Order of two Bloch levels at k = (1/2, 1/2, 0) in a base-centred orthorhombic lattice with space group Ccc2

A particle in the infinite continuum has H = −∇² + V, with

V = 0.6 C₁ + 0.3 C₂ + 0.6 C₃ − 0.2 C₄
C₁ = cos x cos y
C₂ = cos 2x
C₃ = sin x sin y sin z
C₄ = sin 2z

The coordinates are the phases bᵢ·r of the conventional cell's reciprocal basis, so ∇² = ∂x² + 1.5∂y² + 2∂z², with energies in units of ħ²b₁²/2m. Reciprocal vectors G = (h, j, l) have integer entries with h + j even, and |G|² = h² + 1.5j² + 2l².

At Bloch vector k = (1/2, 1/2, 0), sector A is even under (x, y, z) → (−x, −y, z). Sector B is odd under (−x, −y, z). Bound their lowest levels, E_A and E_B, and Δ = E_B − E_A.

Bounds are rounded outwards (lower ones down, upper ones up). Percentages, and bounds on Δ for this V, come from the printed numbers.

Term by term V ≥ −(0.6×1 + 0.3×1 + 0.6×1 + 0.2×1) = −1.7, and subdividing the cell proves V ≥ v = −0.998.

Sector A has symmetrized waves of kinetic energy 0.625, 2.625, 2.625, …, of which 15 are needed.

function | kinetic energy t | mean square
f₁ = cos(x/2 + y/2) | 0.625 | 1/2
f₂ = cos(3x/2 − y/2) | 2.625 | 1/2
f₃ = cos(x/2 + y/2) sin z | 2.625 | 1/4
f₄ = cos(x/2 − 3y/2) | 3.625 | 1/2
f₅ = cos(3x/2 − y/2) sin z | 4.625 | 1/4
f₆ = cos(3x/2 + 3y/2) | 5.625 | 1/2
f₇ = cos(x/2 − 3y/2) sin z | 5.625 | 1/4
f₈ = cos(5x/2 + y/2) | 6.625 | 1/2
f₉ = cos(3x/2 + 3y/2) sin z | 7.625 | 1/4
f₁₀ = cos(5x/2 + y/2) sin z | 8.625 | 1/4
f₁₁ = cos(x/2 + y/2) sin 2z | 8.625 | 1/4
f₁₂ = cos(5x/2 − 3y/2) | 9.625 | 1/2
f₁₃ = cos(3x/2 − y/2) sin 2z | 10.625 | 1/4
f₁₄ = cos(5x/2 − 3y/2) sin z | 11.625 | 1/4
f₁₅ = cos(7x/2 − y/2) | 12.625 | 1/2

C₁f₁ = (1/4) f₁ + (1/4) f₂ + (1/4) f₄ + (1/4) f₆
C₂f₁ = (1/2) f₂ + (1/2) f₈
C₃f₁ = −(1/4) f₃ + (1/4) f₅ + (1/4) f₇ − (1/4) f₉
C₄f₁ = f₁₁
Vf₁ = 0.15 f₁ + 0.3 f₂ − 0.15 f₃ + 0.15 f₄ + 0.15 f₅ + 0.15 f₆ + 0.15 f₇ + 0.15 f₈ − 0.15 f₉ − 0.2 f₁₁
C₁f₂ = (1/4) f₁ + (1/4) f₄ + (1/4) f₈ + (1/4) f₁₂
C₂f₂ = (1/2) f₁ + (1/2) f₁₅
C₃f₂ = (1/4) f₃ − (1/4) f₇ − (1/4) f₁₀ + (1/4) f₁₄
C₄f₂ = f₁₃
Vf₂ = 0.3 f₁ + 0.15 f₃ + 0.15 f₄ − 0.15 f₇ + 0.15 f₈ − 0.15 f₁₀ + 0.15 f₁₂ − 0.2 f₁₃ + 0.15 f₁₄ + 0.15 f₁₅

So f₁ has energy θ = 0.625 + 0.15 = 0.775, and squared couplings (after normalization) w₂ = 0.3² = 0.09, w₃ = 0.15²/2 = 0.01125, w₄ = 0.15² = 0.0225, w₅ = 0.15²/2 = 0.01125, w₆ = 0.15² = 0.0225, w₇ = 0.15²/2 = 0.01125, w₈ = 0.15² = 0.0225, w₉ = 0.15²/2 = 0.01125 and w₁₁ = 0.2²/2 = 0.02. Orthogonal to f₁ and f₂, H ≥ t + v ≥ 2.625 − 0.998 = 1.627. So E = 0.682 is a lower bound if the Schur complement of H − E on f₁ and f₂ is nonnegative. Each other function lowers that by at most the product of its couplings over t + v − E, which leaves 1/2 × [[a, b], [b, c]], with
a = 0.093 − 0.01125/0.945 − 0.0225/1.945 − 0.01125/2.945 − 0.03375/3.945 − 0.0225/4.945 − 0.01125/5.945 − 0.02/6.945 ≥ 0.0478
c = 1.943 − 0.01125/0.945 − 0.0225/1.945 − 0.01125/3.945 − 0.0225/4.945 − 0.01125/6.945 − 0.0225/7.945 − 0.02/8.945 − 0.01125/9.945 − 0.0225/10.945 ≥ 1.9022
|b| = |0.3 + 0.01125/0.945 − 0.0225/1.945 + 0.01125/3.945 − 0.0225/4.945| ≤ 0.2987
As a > 0 and ac ≥ b², E_A ≥ 0.682. From above, f₁ + u f₂ has energy (0.775 + 0.6 u + 2.625 u²)/(1 + u²), and u = −0.16 gives E_A ≤ 0.728.

Sector B starts at t = 0.625, 2.625, 2.625, …, of which 16 are needed.

function | t | mean square
g₁ = sin(x/2 + y/2) | 0.625 | 1/2
g₂ = sin(3x/2 − y/2) | 2.625 | 1/2
g₃ = sin(x/2 + y/2) sin z | 2.625 | 1/4
g₄ = sin(x/2 − 3y/2) | 3.625 | 1/2
g₅ = sin(3x/2 − y/2) sin z | 4.625 | 1/4
g₆ = sin(3x/2 + 3y/2) | 5.625 | 1/2
g₇ = sin(x/2 − 3y/2) sin z | 5.625 | 1/4
g₈ = sin(5x/2 + y/2) | 6.625 | 1/2
g₉ = sin(3x/2 + 3y/2) sin z | 7.625 | 1/4
g₁₀ = sin(x/2 + y/2) sin 2z | 8.625 | 1/4
g₁₁ = sin(5x/2 − 3y/2) | 9.625 | 1/2
g₁₂ = sin(x/2 + 5y/2) | 9.625 | 1/2
g₁₃ = sin(3x/2 − 5y/2) | 11.625 | 1/2
g₁₄ = sin(x/2 + 5y/2) sin z | 11.625 | 1/4
g₁₅ = sin(x/2 − 3y/2) sin 2z | 11.625 | 1/4
g₁₆ = sin(3x/2 − 5y/2) sin z | 13.625 | 1/4

C₁g₁ = −(1/4) g₁ + (1/4) g₂ − (1/4) g₄ + (1/4) g₆
C₂g₁ = −(1/2) g₂ + (1/2) g₈
C₃g₁ = (1/4) g₃ + (1/4) g₅ − (1/4) g₇ − (1/4) g₉
C₄g₁ = g₁₀
Vg₁ = −0.15 g₁ + 0.15 g₃ − 0.15 g₄ + 0.15 g₅ + 0.15 g₆ − 0.15 g₇ + 0.15 g₈ − 0.15 g₉ − 0.2 g₁₀
C₁g₄ = −(1/4) g₁ + (1/4) g₂ − (1/4) g₁₂ + (1/4) g₁₃
C₂g₄ = −(1/2) g₆ + (1/2) g₁₁
C₃g₄ = −(1/4) g₃ − (1/4) g₅ + (1/4) g₁₄ + (1/4) g₁₆
C₄g₄ = g₁₅
Vg₄ = −0.15 g₁ + 0.15 g₂ − 0.15 g₃ − 0.15 g₅ − 0.15 g₆ + 0.15 g₁₁ − 0.15 g₁₂ + 0.15 g₁₃ + 0.15 g₁₄ − 0.2 g₁₅ + 0.15 g₁₆

Here θ = 0.625 − 0.15 = 0.475, and w₃ = 0.15²/2 = 0.01125, w₄ = 0.15² = 0.0225, w₅ = 0.15²/2 = 0.01125, w₆ = 0.15² = 0.0225, w₇ = 0.15²/2 = 0.01125, w₈ = 0.15² = 0.0225, w₉ = 0.15²/2 = 0.01125 and w₁₀ = 0.2²/2 = 0.02. Keeping g₁ and g₄, with E = 0.4394 below 2.625 − 0.998:
a = 0.0356 − 0.01125/1.1876 − 0.01125/3.1876 − 0.03375/4.1876 − 0.0225/5.1876 − 0.01125/6.1876 − 0.02/7.1876 ≥ 0.0056
c = 3.1856 − 0.03375/1.1876 − 0.01125/3.1876 − 0.0225/4.1876 − 0.045/8.1876 − 0.05375/10.1876 − 0.01125/12.1876 ≥ 3.13658
|b| = |−0.15 + 0.01125/1.1876 + 0.01125/3.1876 + 0.0225/4.1876| ≤ 0.13163
As a > 0 and ac ≥ b², E_B ≥ 0.4394. From above, g₁ + u g₄ has energy (0.475 − 0.3 u + 3.625 u²)/(1 + u²), and u = 0.048 gives E_B ≤ 0.4679.

So far −0.2886 ≤ Δ ≤ −0.2141, which already puts B lower. Now let P project on a sector's n functions of least kinetic energy, listed above or not. Ritz's upper bound ignores the rest. Schur's lower bound keeps the couplings to them, but lowers V to −0.998 among them. Aronszajn's lowers W = V + 0.998 ≥ 0 to WP(PWP)⁻¹PW, and also bounds the second level, which Temple's inequality needs.

sector | n | Ritz (upper) | Schur | Aronszajn | Temple | (upper − best lower)/splitting | time
A | 1 | 0.78 | 0.63 | 0.65 | 0.51 | 52% | 4 ms
A | 4 | 0.721 | 0.689 | 0.690 | 0.655 | 12% | 4 ms
A | 10 | 0.7035 | 0.6954 | 0.6955 | 0.6774 | 3.2% | 5 ms
A | 28 | 0.696618 | 0.696518 | 0.696519 | 0.695978 | 0.040% | 7 ms
A | 63 | 0.69652700 | 0.69652635 | 0.69652635 | 0.69651876 | 0.00026% | 15 ms
B | 1 | 0.475 | 0.434 | 0.436 | 0.359 | 16% | 5 ms
B | 4 | 0.470 | 0.439 | 0.440 | 0.402 | 12% | 5 ms
B | 10 | 0.4541 | 0.4447 | 0.4449 | 0.4240 | 3.7% | 5 ms
B | 28 | 0.446009 | 0.445974 | 0.445975 | 0.445751 | 0.014% | 7 ms
B | 63 | 0.44597780 | 0.44597716 | 0.44597716 | 0.44596977 | 0.00026% | 16 ms

Hence −0.25054984 ≤ Δ ≤ −0.25054855, and B is lower. Among all the levels at this k (uncertified), E_A is band 2 and E_B is band 1.

First-order perturbation theory gives Δ = −0.3. Second order gives 0.775 − 0.10125/2 − 0.0225/3 − 0.01125/4 − 0.03375/5 − 0.0225/6 − 0.01125/7 − 0.02/8 ≈ 0.69946 for A, which is provably too high, by about 1.2% of |Δ|. For B it gives 0.475 − 0.01125/2 − 0.0225/3 − 0.01125/4 − 0.03375/5 − 0.0225/6 − 0.01125/7 − 0.02/8 ≈ 0.44446, which is provably too low, by about 0.61% of |Δ|.

By Hellmann–Feynman, ⟨C⟩ is a level's slope in that term's amplitude. The means in the converged states are uncertified, and the last column is proved.

term | mean in f₁ | in state A | in g₁ | in state B | Δ without the term
C₁ | 1/4 | 0.14 | −1/4 | −0.28 | [−0.000001, 0.000001]
C₂ | 0 | −0.17 | 0 | −0.03 | [−0.296, −0.295]
C₃ | 0 | −0.05 | 0 | −0.04 | [−0.255, −0.254]
C₄ | 0 | 0.03 | 0 | 0.03 | [−0.251, −0.250]